Two coupled potential curves

(a) A particle on the line with two internal states has H = −d²/dx² + [[V₁, C], [C, V₂]] (ħ²/2m = 1), with V₁ = 4x², V₂ = 4x² − 6x and C = 2. Enclose its lowest energy E₀.
(b) As in (a), with V₂ = 4x² − 6x + 2.

Bounds are rounded outwards (lower ones down, upper ones up). Gaps and percentages come from the rounded numbers as printed.

(a) Each channel obeys −d²/dx² ≥ W′ − W² with a W of its own. So with Uᵢ = Vᵢ + Wᵢ′ − Wᵢ², H ≥ E if U₁ > E and (U₁ − E)(U₂ − E) ≥ C² everywhere.

The uncoupled oscillators' W₁ = 2x and W₂ = 2x − 3/2 give the constants 2 and −1/4, so E₀ ≥ 7/8 − √((9/8)² + 4) = 7/8 − √337/8 > −1.4197.

Take W₁ = 7x/4 − 1/2 and W₂ = 39x/20 − 13/10, and E = −5/4. Then
  U₁ − E = 15x²/16 + 7x/4 + 11/4 = (15/16)(x + 14/15)² + 29/15
  U₂ − E = 79x²/400 − 93x/100 + 151/100
  (U₁ − E)(U₂ − E) − C² = 237x⁴/1280 − 421x³/800 + 53x²/160 + 17x/200 + 61/400 = (x − 3/2)²[(2057/12800)(x + 1/11)² + 313x²/12800] + (1/1024)(x + 119/10)² + 1149/102400
so E₀ ≥ −5/4 = −1.25.

Upper bound. Put exp(−a(x − bᵢ)²/2) in channel i, with overlap exp(−a(b₁ − b₂)²/4). For a = 23/12, b₁ = 1/3 and b₂ = 2/3, the channels' energies are 23/24 + 24/23 + 4/9 = 4051/1656 and 23/24 + 24/23 − 20/9 = −365/1656, and their coupling is 2e^(−23/432). So E₀ ≤ 1843/1656 − √((4/3)² + 4e^(−23/216)) < −1.2052.

So −1.2500 ≤ E₀ ≤ −1.2052, a gap of 2.4% of the height above the lower adiabatic curve's minimum (1.85). Numerically (uncertified) E₀ ≈ −1.20691. On the same scale the lower bounds −1.4197 and −1.2500 miss it by 12% and 2.3%, and the upper by 0.092%.

(b) The uncoupled oscillators' W₁ = 2x and W₂ = 2x − 3/2 give the constants 2 and 7/4, so E₀ ≥ 15/8 − √((1/8)² + 4) = 15/8 − √257/8 > −0.1290.

Take W₁ = 37x/20 − 7/20 and W₂ = 37x/20 − 11/10, and E = 1/10. Then
  U₁ − E = 231x²/400 + 259x/200 + 651/400 = (231/400)(x + 37/33)² + 119/132
  U₂ − E = 231x²/400 − 193x/100 + 127/50
  (U₁ − E)(U₂ − E) − C² = 53361x⁴/160000 − 29337x³/80000 − 14819x²/160000 + 5929x/40000 + 2677/20000 = (x − 1)²[(53361/160000)(x + 104/231)² + 2871/64000] + (3969/64000)(x + 37/63)²
so E₀ ≥ 1/10 = 0.1.

For a = 19/10, b₁ = 1/5 and b₂ = 3/5, the channels' energies are 19/20 + 20/19 + 4/25 = 4109/1900 and 19/20 + 20/19 − 4/25 = 3501/1900, and their coupling is 2e^(−19/250). So E₀ ≤ 761/380 − √((4/25)² + 4e^(−19/125)) < 0.1422.

So 0.1000 ≤ E₀ ≤ 0.1422, a gap of 2.5% of the height above the lower adiabatic curve's minimum (1.71). Numerically (uncertified) E₀ ≈ 0.14116. On the same scale the lower bounds −0.1290 and 0.1000 miss it by 16% and 2.4%, and the upper by 0.061%.